Necessary and sufficient conditions for the well (2 − r)²e^(−r) to bind

In the continuum in three dimensions, H = −∇² − g v(r) (ħ = 1, mass ½), with v(r) = (2 − r)²e^(−r). For angular momenta ℓ = 0, 1, 2, 4, 5, 6 and 12, bound the coupling at which the first bound state appears.

Bounds and their coefficients are rounded outwards (lower bounds down, sufficient couplings up). The table of lower bounds and the errors come from the printed numbers.

With t = ln r and λ = ℓ + ½, a sector binds exactly when some w(t), which stands for √r times the radial function, has ∫(w′² + λ²w²) dt < g∫q w² dt, where q = r²v. Hölder's inequality and the sharp Sobolev inequality on the line then require g^p I(p) ≥ C(2λ)^(2p−1), with I(p) = ∫q^p dt and C = p^p Γ(p)²/((p − 1)^(p−1) Γ(2p)) (Glaser–Martin–Grosse–Thirring). p = 1 is Bargmann's condition.

I(1) = ∫ [(4r − 4r² + r³)e^(−r)] dr = 4 − 8 + 6 = 2, so g ≥ λ
I(2) = ∫ [(16r³ − 32r⁴ + 24r⁵ − 8r⁶ + r⁷)e^(−2r)] dr = 6 − 24 + 45 − 45 + 315/16 = 27/16 = 1.6875, so g ≥ 16λ^(3/2)/9
I(3) = ∫ [(64r⁵ − 192r⁶ + 240r⁷ − 160r⁸ + 60r⁹ − 12r¹⁰ + r¹¹)e^(−3r)] dr = 2560/243 − 5120/81 + 44800/243 − 716800/2187 + 89600/243 − 179200/729 + 492800/6561 = 12800/6561 ≈ 1.95092, so g ≥ 1.5453λ^(5/3)
I(4) = ∫ [(256r⁷ − 1024r⁸ + 1792r⁹ − 1792r¹⁰ + 1120r¹¹ − 448r¹² + 112r¹³ − 16r¹⁴ + r¹⁵)e^(−4r)] dr = 5307435/2097152 ≈ 2.53078, so g ≥ 1.3604λ^(7/4)
I(6) = ∫ [(4096r¹¹ − 24576r¹² + 67584r¹³ − 112640r¹⁴ + 126720r¹⁵ − 101376r¹⁶ + 59136r¹⁷ − 25344r¹⁸ + 7920r¹⁹ − 1760r²⁰ + 264r²¹ − 24r²² + r²³)e^(−6r)] dr ≈ 4.80241, so g ≥ 1.1486λ^(11/6)
p → ∞ is Hardy's bound. q peaks at r ≈ 5.24, where dq/dr = r(8 − 16r + 8r² − r³)e^(−r) vanishes, and q ≤ 1.5278 gives g ≥ 0.65453λ².

The resulting lower bounds on g are:
ℓ | p = 1 | 2 | 3 | 4 | 6 | ∞
0 | 0.500 | 0.628 | 0.486 | 0.404 | 0.322 | 0.163
1 | 1.50 | 3.26 | 3.03 | 2.76 | 2.41 | 1.47
2 | 2.50 | 7.02 | 7.11 | 6.76 | 6.16 | 4.09
4 | 4.50 | 16.9 | 18.95 | 18.91 | 18.1 | 13.2
5 | 5.50 | 22.9 | 26.48 | 26.87 | 26.15 | 19.7
6 | 6.50 | 29.4 | 34.9 | 35.99 | 35.52 | 27.6
12 | 12.5 | 78.5 | 104 | 113.0 | 117.80 | 102

Martin's s-wave condition is g² ∫v dr ∫r²v dr ≥ 1. Here ∫v dr = 4 − 4 + 2 = 2 and ∫r²v dr = 8 − 24 + 24 = 8, so g ≥ 0.249.

Any trial w gives a sufficient coupling, the left side's integral over the right's. Calogero's has a kink at r = R, and the Sobolev optimizers are smooth.
ℓ = 0: √min(r/R, R/r) with R = 5 gives 1/1.1310, or 0.885. √sech(ln(r/4.5)) gives (3π/8)/1.45113, or 0.812.
ℓ = 1: min(r/R, R/r)^(3/2) with R = 5.2 gives 3/0.69539, or 4.32. √sech(3 ln(r/5.2)) gives (9π/8)/0.994632, or 3.554.
ℓ = 2: min(r/R, R/r)^(5/2) with R = 5.2 gives 5/0.50233, or 9.96. sech(5 ln(r/5.2)/2) gives (20/3)/0.890818, or 7.484.
ℓ = 4: min(r/R, R/r)^(9/2) with R = 5.2 gives 9/0.31450, or 28.7. sech²(9 ln(r/5.2)/4) gives (72/5)/0.750170, or 19.196.
ℓ = 5: min(r/R, R/r)^(11/2) with R = 5.2 gives 11/0.26326, or 41.8. sech³(11 ln(r/5.2)/6) gives (704/35)/0.744086, or 27.033.
ℓ = 6: min(r/R, R/r)^(13/2) with R = 5.2 gives 13/0.22592, or 57.6. sech³(13 ln(r/5.2)/6) gives (832/35)/0.658261, or 36.113.
ℓ = 12: min(r/R, R/r)^(25/2) with R = 5.2 gives 25/0.12083, or 207. sech⁵(5 ln(r/5.2)/2) gives (12800/231)/0.467387, or 118.56.

A validated node count gives the true thresholds, and relative errors are measured from the middle of its interval. The table has them for the better upper bound and for the best finite p above. Its last columns share out the latter's loss, unless that is negligible, between the two inequalities, in the true state (uncertified).
ℓ | between | upper bound's error | p | its error | Hölder's share | Sobolev's
0 | 0.7888 and 0.7889 | 2.9% | 2 | 20% | 82% | 18%
1 | 3.5248 and 3.5249 | 0.83% | 2 | 7.5% | 89% | 11%
2 | 7.4700 and 7.4701 | 0.19% | 3 | 4.8% | 69% | 31%
4 | 19.1842 and 19.1843 | 0.061% | 3 | 1.2% | 98% | 2%
5 | 26.9889 and 26.9890 | 0.16% | 4 | 0.44% | 82% | 18%
6 | 36.0984 and 36.0985 | 0.040% | 4 | 0.30% | 94% | 6%
12 | 118.214 and 118.215 | 0.29% | 6 | 0.35% | 53% | 47%

Where the rounded working above lands on a short decimal, the bound is taken one unit further out, to allow for the digits not shown.